Closed-walk bounds for the Kitaev model on a modulated honeycomb lattice, K = (3, 3, 1, 2)

Spins 1/2, with their three Pauli matrices Γ, sit on an infinite honeycomb lattice with a periodic pattern of couplings. Its 2D cell has eight sites (A1 to A4, B1, B2, C1, C2), and C2(1,0) is C2 shifted by (1,0) cells. Each cell's twelve bonds form four symmetry classes:
class 1, K₁ = 3: A1–B1, A2–B2, A3–B1, A4–B2 (making three-site paths)
class 2, K₂ = 3: A1–A2, A3–A4 (making dimers)
class 3, K₃ = 1: B1–C2(1,0), B2–C1(−1,0) (making dimers)
class 4, K₄ = 2: A1–C1, A2–C2(0,1), A3–C1(0,−1), A4–C2 (making three-site paths)
A site uses a different Γ for each of its bonds in H = Σ K ΓᵢΓⱼ. Bound the ground-state energy per site, e, without assuming a flux sector.

Bounds are rounded outwards (lower ones down, upper ones up), and any percentage after “over” down. Gaps come from the printed bounds.

Kitaev's mapping turns H into free Majorana fermions with conserved bond signs uᵢⱼ = −uⱼᵢ = ±1. For the best signs, e = −⟨|ε|⟩/2, averaged over the eigenvalues ε of Mᵢⱼ = iKuᵢⱼ. Row sums show |ε| ≤ 8. The moments μₙ = ⟨εⁿ⟩ count closed walks, and odd loops cancel against their reverses. Let w₁, w₂, w₃, w₄, w₅, w₆, w₇ be the mean product of iu around these loops, from −1 (π flux) to 1:
w₁: A1–A2–B2–A4–A3–B1, one hexagon a cell
w₂: A1–A2–C2(0,1)–A4(0,1)–A3(0,1)–C1, one hexagon a cell
w₃: A1–B1–C2(1,0)–A4(1,0)–B2(1,0)–C1, two hexagons a cell
w₄: A1–B1–A3–A4–B2–A2–C2(0,1)–A4(0,1)–A3(0,1)–C1, two decagons a cell
w₅: A1–A2–B2–A4–A3–B1–C2(1,0)–A4(1,0)–B2(1,0)–C1, four decagons a cell
w₆: A1–A2–C2(0,1)–A4(0,1)–A3(0,1)–C1–B2(1,0)–A4(1,0)–C2(1,0)–B1, four decagons a cell
w₇: A1–B1–A3–C1(0,−1)–B2(1,−1)–A2(1,−1)–C2(1,0)–A4(1,0)–B2(1,0)–C1, two decagons a cell
With ΣK² = 22 at A1, 19 at B1 and 9 at C1,
  μ₂ = 18
  μ₄ = 567
  μ₆ = 40743/2 + (2187/2)w₁ + 216w₂ + 108w₃
  μ₈ = 776385 + 104976w₁ + 20736w₂ + 10368w₃
  μ₁₀ = 30635253 + 6878115w₁ + 1412640w₂ + 725760w₃ + 58320w₄ + 29160w₅ + 12960w₆ + 6480w₇

Cauchy–Schwarz gives e ≥ −√μ₂/2 ≥ −2.1214. An even polynomial that touches t = |ε| from above at 3 and 6 uses more:
  32076 + 6075t² − 108t⁴ + t⁶ − 26244t = (t − 3)²(t − 6)²(99 + 18t + t²) ≥ 0.
Averaging gives 26244⟨|ε|⟩ ≤ 201123/2 + (2187/2)w₁ + 216w₂ + 108w₃, which is at most 101979, at w₁ = 1, w₂ = 1 and w₃ = 1. So e ≥ −1259/648 > −1.9430.

For a trial sector, take u = 1 along each bond as listed, but −1 on B2–C1(−1,0), repeated in every cell. Then w₁ = 1, w₂ = 1, w₃ = 1, w₄ = 1, w₅ = 1, w₆ = 1 and w₇ = 1, and this sector has μ₄ = 567 and μ₆ = 21789. Hölder's inequality gives e ≤ −√(μ₂³/μ₄)/2 ≤ −1.6035, and polynomials under |ε| of degree 8, 12, 16 and 60 give −1.7965, −1.8251, −1.8450 and −1.8778. An uncertified band sum is −1.8786.

Any even polynomial above |ε| on [0, 8] bounds e from below once every loop is given its worst flux. A linear program picks one of each degree, and Sturm's theorem checks it. The last two columns describe the uncertified optimum, and like the gap they use the loop relations.
degree | loop types | e ≥ | with loop relations | relative gap to −1.8778 | touches at t | w₁, w₂, w₃, w₄
2 | 0 | −2.1214 | −2.1214 | 13% | 4.2 | –
4 | 0 | −2.0115 | −2.0115 | 7.1% | 3.6, 8.0 | –
6 | 3 | −1.9384 | −1.9384 | 3.2% | 2.7, 6.4 | 1, 1, 1
8 | 3 | −1.9264 | −1.9264 | 2.6% | 2.5, 6.0, 8.0 | 1, 1, 1
10 | 7 | −1.9024 | −1.9024 | 1.3% | 1.8, 4.3, 6.7 | 1, 1, 1, 1
12 | 10 | −1.8964 | −1.8957 | 0.95% | 1.6, 4.1, 6.6, 8.0 | 1, 1, 1, 1
14 | 32 | −1.8898 | −1.8880 | 0.54% | 1.3, 3.7, 6.0, 6.9 | 1, 1, 1, 1
16 | 58 | −1.8896 | −1.8863 | 0.45% | 1.2, 3.7, 5.8, 6.8, 8.0 | 1, 1, 1, 1
18 | 165 | −1.8896 | −1.8830 | 0.28% | 1.1, 3.3, 4.6, 6.4, 7.0 | 1, 1, 1, 1
The 9448 loop relations at degree 18 are among the linear inequalities that follow when two loops' signs fix that of a third.

The best lower bound is the table's entry for degree 18 with loop relations, from a separate polynomial that isn't printed. So −1.8830 ≤ e ≤ −1.8778. At degree 18 with the loop relations, w₁ ≤ 0.75 would force e ≥ −1.8776, so over 87% of those hexagons have zero flux; and w₂ ≤ 0.6 would force e ≥ −1.8776, so over 80% of those hexagons have zero flux; and w₃ ≤ 0.43 would force e ≥ −1.8777, so over 71% of those hexagons have zero flux. Only w₁, w₂ and w₃ were tested in this way.